A Delsarte–Yudin test of the half-cube in 10 dimensions as a ground state of 1/(r² + 2) on S⁹

N = 512 classical particles lie on the unit sphere in ℝ¹⁰, and r is the chord between two. The energy E sums 1/(r² + 2) over all 130816 pairs, and E₀ is its minimum. The candidate is the binary words of length 10 with an even number of ones, with each symbol replaced by ±1 and the whole vector normalized.

Bounds are rounded outwards (lower ones down, upper ones up). Unlike other decimals, differences from a bound (also as percentages) use its printed value, and shares of the slack are rounded so that they add up.

Words that differ in w places have the inner product 1 − (1/5)w. The partners number C(10, w): 45 at w = 2, 210 at w = 4, 210 at w = 6, 45 at w = 8, 1 at w = 10.

With t = x·y = 1 − r²/2, a pair has f(t) = 1/(4 − 2t). The zonal polynomials of S⁹ are P₁ = t, P₂ = (10t² − 1)/9, P₃ = (4t³ − t)/3, P₄ = (56t⁴ − 24t² + 1)/33, P₅ = (224t⁵ − 140t³ + 15t)/99, P₆ = (1344t⁶ − 1120t⁴ + 210t² − 5)/429, P₇ = (1920t⁷ − 2016t⁵ + 560t³ − 35t)/429, … Decimals are calculated from unrounded values, and then rounded.
t | partners n | f | P₂ | P₃ | P₄ | P₅
−1 | 1 | 1/6 | 1 | −1 | 1 | −1
−3/5 | 45 | 5/26 | 13/45 | −11/125 | −239/20625 | 1327/34375
−1/5 | 210 | 5/22 | −1/15 | 7/125 | 27/6875 | −2033/103125
1/5 | 210 | 5/18 | −1/15 | −7/125 | 27/6875 | 2033/103125
3/5 | 45 | 5/14 | 13/45 | 11/125 | −239/20625 | −1327/34375
So E/N = ½ Σ n f = 262167/4004. The candidate's structure factors S_k = 1 + Σ n P_k are S₁ = 0, S₂ = 0, S₃ = 0, S₄ = 3584/1375, S₅ = 0, S₆ = 524288/446875, S₇ = 0, S₈ = 0.91966, so it's a 3-design. Any configuration's S_k are sums of squares, and for h = Σ c_k P_k,
2E/N = 512c₀ − h(1) + Σ n (f − h) + Σ_(k≥1) c_k S_k.
A bound needs h ≤ f and c₁, c₂, … ≥ 0.

In an ideal 7-design, the 511 partners would have Σt = −1, Σt² = 251/5, Σt³ = −1, Σt⁴ = 59/5, Σt⁵ = −1, Σt⁶ = 25/7, Σt⁷ = −1. Gauss quadrature puts them at the roots of 1106t⁴ + 770t³ − 309t² − 165t + 6, that is at −0.8021, −0.4094, 0.0344, 0.4809, with weights 6.33, 132.56, 270.1, 102.01. Let h touch f nearby. The divided differences of f at −2/3, −2/3, −1/3, −1/3, 0, 0, 1/2, 1/2 start, order by order, with 3/16, 9/128, 27/896, 81/6272, 81/12544, 81/25088, 27/12544, 9/6272.
Newton's products expand as
t + 2/3 = 2/3 + P₁
(t + 2/3)² = 49/90 + (4/3) P₁ + (9/10) P₂
(t + 2/3)²(t + 1/3) = 17/54 + (41/36) P₁ + (3/2) P₂ + (3/4) P₃
(t + 2/3)²(t + 1/3)² = 709/3240 + (17/18) P₁ + (59/35) P₂ + (3/2) P₃ + (33/56) P₄
(t + 2/3)²(t + 1/3)²t = 17/180 + (2267/4536) P₁ + (41/35) P₂ + (149/96) P₃ + (33/28) P₄ + (99/224) P₅
(t + 2/3)²(t + 1/3)²t² = 2267/45360 + (73/252) P₁ + (15773/20160) P₂ + (61/48) P₃ + (451/336) P₄ + (99/112) P₅ + (143/448) P₆
(t + 2/3)²(t + 1/3)²t²(t − 1/2) = 361/90720 + (2579/72576) P₁ + (817/5760) P₂ + (1217/3456) P₃ + (55/96) P₄ + (2959/4480) P₅ + (429/896) P₆ + (143/640) P₇
So h = 0.25667818 + 0.13358595 P₁ + 0.063047145 P₂ + (33265/1204224) P₃ + (7953/702464) P₄ + 0.004277301 P₅ + (3861/2809856) P₆ + (1287/4014080) P₇. The slack f − h = (9/6272)(t + 2/3)²(t + 1/3)²t²(t − 1/2)²/(2 − t) is nonnegative on [−1, 1). Hence E₀/N ≥ (512c₀ − h(1))/2 ≈ (512 × 0.25667818 − 7031/14112)/2, and
65.4604 ≤ E₀/N ≤ 65.4763.

These bounds differ by 0.0159, which is 15% of the 0.105 saved over random positions. Of the slack, 0.2% comes from t = −1, under 0.1% from t = −3/5, under 0.1% from t = −1/5, 0.4% from t = 1/5, 0.8% from t = 3/5, 93.5% from S₄ and 5.1% from S₆.

Lower degrees give 63.8 (degree 1, contacts at −0.002), 64.91 (degree 2, contacts at −1, 0.096), 65.404 (degree 3, contacts at −0.322, 0.305), 65.444 (degree 4, contacts at −1, −0.229, 0.365), 65.459 (degree 5, contacts at −0.519, −0.036, 0.454) and 65.460 (degree 6).